The Hartree–Fock weight in triplet NaN, from energy moments

NaN has a bond of 2.24 Å, with z pointing from Na to N. Ĥ is the Coulomb Hamiltonian of 6 electrons (12 more are frozen) in 10 orbitals: 5σ² 6σ² 2π² of Hartree–Fock (ROHF) in cc-pVTZ, and the 6 virtual combinations with the largest summed exchange integrals with them. Its rounded integrals define a finite-basis problem, not the continuum one. Energies are in mEh, with totals counted from E(ROHF) = −216.225 Eh. The spin-averaged Fock levels are 5σ −799 (92% on N), 6σ −266 (92% on N), 2π −38 (98% on N), 7σ 3007, 3π 3200, 8σ 3267 and 1δ 3325. Percentages are uncertified weights of orbitals on atoms and, below, of vectors in excitations i → a of the ROHF determinant (only the largest are listed).

ψ is the lowest of 1746 ³A₂ states (in C₂v), with energy E₀. Bound w = |⟨Φ|ψ⟩|², for the ROHF determinant Φ, from its Lanczos coefficients a_k (diagonal) and b_k, which encode its energy moments, and a sharp floor under the second level. Bounds are rounded outwards. Widths are taken from the printed bounds; other table entries, intermediate steps and diagnostics use unrounded values.

As exceptions, (V/D)², the share of the variance and the share of the slack come from the printed numbers.

The second ³A₂ level (93% 6σ → 7σ), rounded down, is β = 2644. A verified Cholesky factorization of Ĥ − β plus a rank-one term proves that only ψ lies below it (this step needs the whole matrix, and is not timed below). So w is Φ's whole weight below 2644. These are the heaviest excitations in ψ, each with the norm V and mean energy D of its part of ĤΦ, and the first-order weight (V/D)² (all uncertified):
excitation | coupling V | energy D | (V/D)² | weight in ψ
5σ → 1δ | 199 | 3523 | 0.0032 | 0.0028
5σ 6σ → 2π 3π | 161 | 3514 | 0.0021 | 0.0018
5σ → 7σ | 100 | 3273 | 0.00093 | 0.00077
6σ 2π → 3π 1δ | 183 | 6112 | 0.00090 | 0.00076
6σ 2π → 3π 8σ | 140 | 6115 | 0.00052 | 0.00046

Their V² make up 53% of the variance, b₁² = 493.18². With a₁ = 0, Cantelli's inequality gives w ≥ 2644²/(2644² + 493.18²) ≈ 0.966. Next, a₂ = 5637.47, so the Ritz values are 2818.735 ∓ √(2818.735² + 493.18²) = −42.82 and 5680.29. As E₀ is below the first, averaging (Ĥ − 5680.29)² in Φ gives w ≤ (493.18² + 5680.29²)/5723.11² ≈ 0.9926 (Gauss). For the other side, the pivots of the Lanczos matrix minus β start from d₁ = −2644, with d₂ = 5637.47 − 2644 + 493.18²/2644 = 3085.5. Closing the chain with a* = β + b₂²/d₂ = 2644 + 1469.90²/3085.5 = 3344.2 makes β an eigenvalue, with the levels −48.2, 2644 and 6385.9 (Gauss–Radau) and the lowest eigenvector (1, −0.0977, 0.0423). No spectrum with these moments has less weight below β (Chebyshev–Markov–Stieltjes), so w ≥ 1/(1 + 0.0977² + 0.0423²) ≈ 0.9887.

Repeating this for 5 steps (6 ms to find a_k and b_k), the lowest levels also enclose E₀ (Lehmann, Ritz). The last column uses the uncertified w = 0.990498:
k | a_k | b_k | d_k | a* | E₀ ≥ | E₀ ≤ | w ≥ | w ≤ | width/(1 − w)
1 | 0 | 493 | −2644 | 2552 | −92.0 | 0 | 0.966 | 1 | 3.6
2 | 5637 | 1470 | 3085 | 3344 | −48.2 | −42.8 | 0.9887 | 0.9926 | 0.41
3 | 5637 | 2530 | 2293 | 5436 | −46.73 | −45.86 | 0.98997 | 0.99086 | 0.094
4 | 10748 | 2225 | 5311 | 3576 | −46.311 | −46.247 | 0.990438 | 0.990524 | 0.0091
5 | 10290 | 3288 | 6714 | 4254 | −46.2742 | −46.2671 | 0.990490 | 0.990502 | 0.0013

At k = 3, 59% of the slack is in the lower bound, whose spectrum puts 0.0038 at 2644. The true second level has no weight, and the heaviest excited levels have 0.0045 at 3642 (41% 5σ → 1δ), 0.00063 at 6218 (39% 6σ 2π → 3π 8σ) and 0.0013 at 6322 (39% 6σ 2π → 3π 1δ), uncertified. Lowering β to 1299 or 492 would leave w ≥ 0.9879 or 0.977. Knowing E₀ = −46.27 would give Eckart's w ≥ 2644/2690.27 ≈ 0.982, and Gordon's w ≤ 1/(1 + (46.27/493.18)²) ≈ 0.992, and then [0.99009, 0.99055] at k = 2, [0.990422, 0.990501] at k = 3 and [0.9904927, 0.9904982] at k = 4.

Varying Na–N, with new orbitals each time:
Na–N | b₁ | a₂ | b₂ | β | w ≥ (Cantelli) | w at k = 2 | w later | heaviest excitation
1.90 Å | 497 | 5697 | 1471 | 2753 | 0.968 | [0.9890, 0.9926] | [0.9890, 0.9926] at k = 2 | 0.28% 5σ → 1δ
2.24 Å | 493 | 5637 | 1470 | 2644 | 0.966 | [0.9887, 0.9926] | [0.9887, 0.9926] at k = 2 | 0.28% 5σ → 1δ
2.60 Å | 494 | 5610 | 1483 | 2520 | 0.963 | [0.9882, 0.9925] | [0.9882, 0.9925] at k = 2 | 0.29% 5σ → 1δ
3.00 Å | 502 | 5544 | 1490 | 2229 | 0.951 | [0.9866, 0.9920] | [0.9888, 0.9903] at k = 3 | 0.29% 5σ → 1δ
3.60 Å | 511 | 5191 | 1617 | 1267 | 0.860 | [0.972, 0.991] | [0.9835, 0.9879] at k = 3 | 0.30% 5σ → 1δ